Temple–Kato bounds from the top down for a quadratic-plus-quartic potential in three dimensions

(a) A particle in three dimensions has H = −∇² + V with V = 2r⁴ + 2r² (ħ²/2m = 1). E₀ < E₁ < … are its levels among radial states. Starting from a crude lower bound on E₂, enclose E₁ and then E₀.
(b) E₀ < E₁ < … are its levels with angular momentum ℓ = 1. The rest is as in (a).

Bounds are rounded outwards (lower ones down, upper ones up), and energy variances are rounded up. Gaps and percentages come from the rounded numbers as printed.

(a) Here ∇²ψ = ψ″ + 2ψ′/r, with weight r².

The harmonic potential V₀ = 9r² has levels eₙ = 3(4n + 3). Since
  V − V₀ + 49/8 = 2r⁴ − 7r² + 49/8 = 2(r² − 7/4)² ≥ 0
min–max gives E₂ ≥ 33 − 49/8 = 215/8.

Write η for a state's mean energy and σ² for its variance. For χ = (r² − 3/5)φ with φ = e^(−3r²/2), (H − 17)χ = (2r⁶ − 41r⁴/5 + 41r²/5 − 6/5)φ. Averaging over the normalized φ², ⟨rⁿ⁺²⟩/⟨rⁿ⟩ = (n + 3)/6, so ⟨r²⟩ = 1/2, ⟨r⁴⟩ = 5/12, ⟨r⁶⟩ = 35/72, ⟨r⁸⟩ = 35/48, ⟨r¹⁰⟩ = 385/288 and ⟨r¹²⟩ = 5005/1728. Then
  ‖χ‖² = ⟨r⁴ − 6r²/5 + 9/25⟩ = 5/12 − 3/5 + 9/25 = 53/300
  (χ, (H − 17)χ) = ⟨2r⁸ − 47r⁶/5 + 328r⁴/25 − 153r²/25 + 18/25⟩ = 35/24 − 329/72 + 82/15 − 153/50 + 18/25 = 7/450
  ‖(H − 17)χ‖² = ⟨4r¹² − 164r¹⁰/5 + 2501r⁸/25 − 3482r⁶/25 + 2173r⁴/25 − 492r²/25 + 36/25⟩ = 5005/432 − 3157/72 + 17507/240 − 12187/180 + 2173/60 − 246/25 + 36/25 = 859/1080
so η₁ = 17 + (7/450)/(53/300) = 2717/159 and σ₁² = (859/1080)/(53/300) − (14/159)² < 4.5. As (H − E₁)(H − 215/8) ≥ 0, E₁ ≥ 2717/159 − 4.5/(215/8 − 2717/159) > 16.628.

Now E₁ ≥ 33/2 serves in Temple's inequality for the lowest level. For ψ = φ = e^(−5r²/4), (H − 15/2)ψ = (2r⁴ − 17r²/4)φ. Averaging over the normalized φ², ⟨rⁿ⁺²⟩/⟨rⁿ⟩ = (n + 3)/5, so ⟨r²⟩ = 3/5, ⟨r⁴⟩ = 3/5, ⟨r⁶⟩ = 21/25 and ⟨r⁸⟩ = 189/125. Then
  (ψ, (H − 15/2)ψ) = ⟨2r⁴ − 17r²/4⟩ = 6/5 − 51/20 = −27/20
  ‖(H − 15/2)ψ‖² = ⟨4r⁸ − 17r⁶ + 289r⁴/16⟩ = 756/125 − 357/25 + 867/80 = 5211/2000
so η = 15/2 − 27/20 = 123/20 and σ² = 5211/2000 − (27/20)² = 783/1000. Thus E₀ ≥ 123/20 − (783/1000)/(33/2 − 123/20) = 13971/2300 > 6.074.

Since E₀ ≤ 123/20, also (H − 123/20)(H − E₁) ≥ 0, and χ gives Kato's E₁ ≤ 2717/159 + 4.5/(2717/159 − 123/20) < 17.500.

So 6.074 ≤ E₀ ≤ 6.150, a gap of 1.2% of the zero-point energy. Numerically (uncertified) E₀ ≈ 6.1159. On the same scale the lower bound misses it by 0.69%, and the upper by 0.56%. The interval 16.628 ≤ E₁ ≤ 17.500, around the numerical 17.0535, is 8.0% of the numerical spacing.

(b) Writing ψ = rYf(r), with Y a spherical harmonic, makes f a radial function in 5 dimensions, with ∇²f = f″ + 4f′/r and weight r⁴.

The harmonic potential V₀ = 9r² has levels eₙ = 3(4n + 5). Since
  V − V₀ + 49/8 = 2r⁴ − 7r² + 49/8 = 2(r² − 7/4)² ≥ 0
min–max gives E₂ ≥ 39 − 49/8 = 263/8.

For χ = (r² − 9/10)φ with φ = e^(−3r²/2), (H − 23)χ = (2r⁶ − 44r⁴/5 + 103r²/10 − 14/5)φ. Averaging over the normalized φ², ⟨rⁿ⁺²⟩/⟨rⁿ⟩ = (n + 5)/6, so ⟨r²⟩ = 5/6, ⟨r⁴⟩ = 35/36, ⟨r⁶⟩ = 35/24, ⟨r⁸⟩ = 385/144, ⟨r¹⁰⟩ = 5005/864 and ⟨r¹²⟩ = 25025/1728. Then
  ‖χ‖² = ⟨r⁴ − 9r²/5 + 81/100⟩ = 35/36 − 3/2 + 81/100 = 127/450
  (χ, (H − 23)χ) = ⟨2r⁸ − 53r⁶/5 + 911r⁴/50 − 1207r²/100 + 63/25⟩ = 385/72 − 371/24 + 6377/360 − 1207/120 + 63/25 = 29/450
  ‖(H − 23)χ‖² = ⟨4r¹² − 176r¹⁰/5 + 2966r⁸/25 − 4812r⁶/25 + 15537r⁴/100 − 1442r²/25 + 196/25⟩ = 25025/432 − 11011/54 + 114191/360 − 2807/10 + 36253/240 − 721/15 + 196/25 = 1211/900
so η₁ = 23 + (29/450)/(127/450) = 2950/127 and σ₁² = (1211/900)/(127/450) − (29/127)² < 4.72. As (H − E₁)(H − 263/8) ≥ 0, E₁ ≥ 2950/127 − 4.72/(263/8 − 2950/127) > 22.739.

Now E₁ ≥ 45/2 serves in Temple's inequality for the lowest level. For f = φ = e^(−11r²/8), (H − 55/4)f = (2r⁴ − 89r²/16)φ. Averaging over the normalized φ², ⟨rⁿ⁺²⟩/⟨rⁿ⟩ = 2(n + 5)/11, so ⟨r²⟩ = 10/11, ⟨r⁴⟩ = 140/121, ⟨r⁶⟩ = 2520/1331 and ⟨r⁸⟩ = 5040/1331. Then
  (f, (H − 55/4)f) = ⟨2r⁴ − 89r²/16⟩ = 280/121 − 445/88 = −2655/968
  ‖(H − 55/4)f‖² = ⟨4r⁸ − 89r⁶/4 + 7921r⁴/256⟩ = 20160/1331 − 56070/1331 + 277235/7744 = 751345/85184
so η = 55/4 − 2655/968 = 10655/968 and σ² = 751345/85184 − (2655/968)² < 1.3. Thus E₀ ≥ 10655/968 − 1.3/(45/2 − 10655/968) > 10.894.

Since E₀ ≤ 10655/968, also (H − 10655/968)(H − E₁) ≥ 0, and χ gives Kato's E₁ ≤ 2950/127 + 4.72/(2950/127 − 10655/968) < 23.615.

So 10.894 ≤ E₀ ≤ 11.008, a gap of 1.0% of the height above the bottom of the well. Numerically (uncertified) E₀ ≈ 10.9518. On the same scale the lower bound misses it by 0.53%, and the upper by 0.51%. The interval 22.739 ≤ E₁ ≤ 23.615, around the numerical 23.0834, is 7.2% of the numerical spacing.